Barta's bound for the XXZ model on a polyhedron of 4 triangles, 4 pentagons and 2 hexagons

For 14 spins 1/2, H = Σ (−SᵢˣSⱼˣ − SᵢʸSⱼʸ + 0.5 SᵢᶻSⱼᶻ) over 22 bonds: the path 1–2–…–14, 1–3, 1–10, 2–7, 3–5, 4–11, 6–14, 8–13, 9–13, 12–14. Bound the lowest energy E with total Sᶻ = 0, and the step from E to the lowest energy with Sᶻ = 1.

Bounds are rounded outwards (lower ones down, upper ones up) unless marked “about”, and the stars' minima are rounded down. Errors and the step's range come from the printed bounds.

Every exchange element is −1/2, though the graph has odd loops, so E ≥ min Hψ/ψ for any ψ > 0 on the 3432 configurations with 7 spins down. If a counts antiparallel bonds, ψ = 1 has Hψ/ψ = 2.75 − 0.75a. As a is at most 18 and averages 22×2×7×7/(14×13) = 154/13, −10.75 ≤ E ≤ −6.134.

Take ψ = tᵃ with t = 1.24. Exchanging an antiparallel bond's spins adds −½t^(the change in a) to the diagonal energy. The worst configuration at each a:
a | configurations | down spins of the worst | Hψ/ψ
18 | 4 | {2,3,4,6,8,10,12} | −1.75 − ½(4t⁻¹ + 8t⁻² + 6t⁻⁴) ≥ −7.234
17 | 24 | {1,2,4,6,8,9,12} | −1.5 − ½(2 + 4t⁻¹ + 8t⁻² + 2t⁻³ + t⁻⁴) ≥ −7.451
16 | 84 | {2,3,6,8,9,11,12} | −1.25 − ½(5 + 6t⁻¹ + 4t⁻² + t⁻⁴) ≥ −7.682
15 | 272 | {1,4,6,7,8,10,12} | −1 − ½(t² + 2t + 5 + 2t⁻¹ + 3t⁻² + 2t⁻⁴) ≥ −7.714
14 | 484 | {3,5,6,7,9,10,12} | −0.75 − ½(2t² + t + 5 + 4t⁻¹ + 2t⁻²) ≥ −7.671
13 | 504 | {1,5,6,7,8,10,12} | −0.5 − ½(3t² + 3t + 4 + t⁻¹ + 2t⁻²) ≥ −7.720
12 | 580 | {1,3,5,6,9,10,12} | −0.25 − ½(5t² + 3t + 1 + t⁻¹ + 2t⁻²) ≥ −7.508
11 | 536 | {1,4,6,7,8,10,11} | −½(t⁴ + t³ + 3t² + 2t + 4) ≥ −7.682
10 | 444 | {2,3,4,7,8,11,12} | 0.25 − ½(2t⁴ + 4t² + 4t) ≥ −7.670
9 | 240 | {4…8,10,11} | 0.5 − ½(3t⁴ + 3t³ + t² + 2) ≥ −7.676
8 | 204 | {3…9} | 0.75 − ½(2t⁴ + 2t³ + 2t² + 2t) ≥ −6.299
7 | 8 | {1,2,6…10} | 1 − ½(t⁴ + 4t³ + 2t²) ≥ −5.533
6 | 44 | {1,2,3,7,8,9,10} | 1.25 − ½(2t⁴ + 4t³) ≥ −4.928
4 | 4 | {1…7} | 1.75 − ½(4t⁴) ≥ −2.979
So E ≥ −7.720. Raising t worsens the row a = 13, and lowering it a = 15. Numerically, those values of a hold 14% and 24% of the true state's weight.

For comparison, a star of d bonds with Sᶻ = m has its lowest level at −Δ/4 − ½√((d+1)²/4 + (Δ² − 1)m²) if |m| ≤ (d − 1)/2, where Δ = 0.5 is the zz coupling. Its polarized states, at Δd/4, lie higher. H is half the sum of the stars of 3 and 4 bonds around every site, with the minima −0.125 − 4/4 and −0.125 − ½√(2.5² − 0.75×0.5²), so E ≥ ½(−12×1.125 − 2×1.357) = −8.107.

The eigenvector certifies −7.14475 ≤ E ≤ −7.14474. Barta's and Rayleigh's bounds, each optimized, with parameters counted after symmetry and errors relative to that upper end:
  tᵃ (1 parameter): −7.716 (8.0%) and −7.080 (0.91%)
  a factor per bond (4 parameters): −7.687 (7.6%) and −7.088 (0.79%)
  + pairs at distance 2 (10 parameters): −7.427 (4.0%) and −7.134 (0.15%)
  + all pairs (15 parameters): −7.297 (2.1%) and −7.1410 (0.052%)
Rayleigh's best t is about 1.314, and at its unrounded value Barta's bound is about −9.2.

With 6 spins down, such functions give [−7.153, −6.9264]. So by them alone the step lies between −7.153 + 7.141 = −0.012 and −6.9264 + 7.297 = 0.3706, which doesn't even show its sign. That sector's eigenvector certifies [−6.93424, −6.93423], and the two eigenvectors narrow the difference to [0.2105, 0.21052].